Onsager's lower bound for Au⁵⁰⁺

Au⁵⁰⁺ (copper-like gold) has 29 electrons and a fixed nucleus, with H = Σᵢ(−½∇ᵢ² − 79/rᵢ) + W (continuum, nonrelativistic, atomic units), where W sums 1/rᵢⱼ over 406 pairs. Bound its lowest energy E by replacing W with a one-electron potential.

Bounds are rounded outwards (lower ones down, upper ones up). Gaps and percentages come from the printed numbers.

The Hartree–Fock determinant [Ar] 3d¹⁰ 4s ²S gives E ≤ −16031. Its repulsion, 2664, is a spherical Hartree energy of 2903 less X = 239 for exchange and self-interaction. Dropping W leaves hydrogenic shells with 2, 8, 18 and 1 electrons, so E ≥ −79²(2/2 + 8/8 + 18/18 + 1/32) ≥ −18919.

Smear each electron into a unit cloud ∝ exp(−|x − xᵢ|²/s²). By Newton's theorem two clouds repel by at most 1/rᵢⱼ, and the 29 clouds minus any screening charge σ have positive Coulomb energy, a square that we drop. If σ is a sum of Gaussians with charges q and radii a,

W ≥ Σᵢu(rᵢ) − D,  u(r) = Σq erf(r/√(a² + s²))/r − 1/(√(2π)s),  D = ΣΣqq′/√(π(a² + a′²)).

The electrons are now independent, so E is at least the sum of the 29 lowest levels of −½∇² − 79/r + u, less D. One Gaussian, with q = 26.8, a = 0.11 and s = 0.038, makes u = 26.8 erf(r/√0.013544)/r − 1/(0.038√(2π)) and D = 26.8²/(0.11√(2π)) ≤ 2604.88. Sturm counts bound the levels from below, per electron: 1s² −2874.16, 2s² −566.65, 2p⁶ −557.48, 3s² −208.91, 3p⁶ −201.46, 3d¹⁰ −183.95, 4s −113.72, so E ≥ −13806.30 − 2604.88 ≥ −16412.

Mean radii run from 0.019 to 0.38, so let each electron take, at each r, the allowed s that makes u largest. Each row refits the parameters (the first four rows start from the later ones), and its gap is measured from −16031.

Gaussians in σ | total charge | allowed widths | E ≥ | gap | gap/X | seconds
1 | 26.8 | 0.038 | −16412 | 381 | 1.59 | 0.9
4 | 28.97 | 0.035 | −16367 | 336 | 1.41 | 0.8
4 | 28.9 | 0.023, 0.055 | −16291 | 260 | 1.09 | 1
4 | 28.9 | 0.018, 0.034, 0.065 | −16274 | 243 | 1.02 | 1
1 | 25.7 | all | −16345 | 314 | 1.31 | 0.6
2 | 28.6 | all | −16258 | 227 | 0.950 | 0.9
3 | 28.8 | all | −16253 | 222 | 0.929 | 3
4 | 28.9 | all | −16253 | 222 | 0.929 | 3

Of the first row's gap, more Gaussians alone remove 12%, free widths alone 18%, and both 42%.

With the single width 0.035, (q, a) = (0.97, 0.035), (6, 0.056), (17.5, 0.14), (4.5, 0.22) gives D ≤ 2691.61 and, per electron, the lower bounds 1s² −2853.53, 2s² −562.57, 2p⁶ −550.34, 3s² −205.67, 3p⁶ −198.46, 3d¹⁰ −182.84, 4s −109.84, so E ≥ −13674.58 − 2691.61 ≥ −16367.

The last row's (q, a) = (1.6, 0.018), (6, 0.053), (16.5, 0.14), (4.8, 0.25) gives D ≤ 2764.74 (the unrounded sum of self-energies near 56.7, 271, 776, 36.8 and cross terms near 194, 211, 34.6, 746, 127, 312). At a few radii, with one term for each Gaussian and the smeared electron's self-energy last, adding the terms as rounded:

r | best s | u(r) | screened charge 79 − ru
0.01 | 0.013 | 76 + 123 + 132 + 22 − 31 = 322 | 75.8
0.02 | 0.015 | 62 + 118 + 131 + 22 − 27 = 306 | 72.9
0.05 | 0.025 | 31.3 + 92.7 + 125.7 + 21.3 − 16.0 = 255.0 | 66.3
0.1 | 0.039 | 16.0 + 58.1 + 110.5 + 20.3 − 10.2 = 194.7 | 59.5
0.2 | 0.070 | 8.0 + 30.0 + 76.7 + 17.4 − 5.7 = 126.4 | 53.7
0.5 | 0.21 | 3.20 + 11.99 + 32.83 + 9.31 − 1.90 = 55.43 | 51.3
1 | 0.46 | 1.60 + 5.99 + 16.45 + 4.77 − 0.87 = 27.94 | 51.1

Its lowest levels, beside those of the bare nucleus:

subshell | electrons | −79²/2n² | level ≥ | running sum
1s | 2 | −3121 | −2813.89 | −5627.78
2s | 2 | −780 | −557.23 | −6742.24
2p | 6 | −780 | −541.80 | −9993.04
3s | 2 | −347 | −202.42 | −10397.88
3p | 6 | −347 | −195.17 | −11568.90
3d | 10 | −347 | −181.58 | −13384.70
4s | 1 | −195 | −102.73 | −13487.43

So E ≥ −13487.43 − 2764.74 ≥ −16253, and the gap of 222 is 1.4% of the upper bound's size and 8.3% of the repulsion. Deleting each Gaussian in turn, without refitting, costs 54, 298, 813 and 38.

Evaluating each step in the determinant splits the gap (uncertified):

source | first row | last row
smearing | 189.1 | 99.0
square: clouds about their mean | 145.1 | 120.2
square: that mean minus σ | 40.4 | 0.1
the rest: orbital relaxation, mesh and rounding | 6.4 | 2.7

The hole energy, u minus the potential of σ, stands in for exchange. Per electron:

orbital | ⟨r⟩ | s there | exchange | hole energy | ratio
1s | 0.019 | 0.015 | −27.6 | −41.9 | 1.5
2s | 0.080 | 0.033 | −11.2 | −19.6 | 1.8
2p | 0.068 | 0.030 | −11.2 | −21.8 | 1.9
3s | 0.20 | 0.070 | −5.40 | −9.81 | 1.8
3p | 0.19 | 0.066 | −5.23 | −10.4 | 2.0
3d | 0.16 | 0.057 | −5.09 | −11.1 | 2.2
4s | 0.38 | 0.15 | −1.76 | −4.69 | 2.7

Summed over the determinant's electrons, hole energies overshoot exchange by 29, 80, 100 and 2.9 in shells n = 1, 2, 3 and 4. The gap is 2.2 times the 4s orbital's binding energy, 101.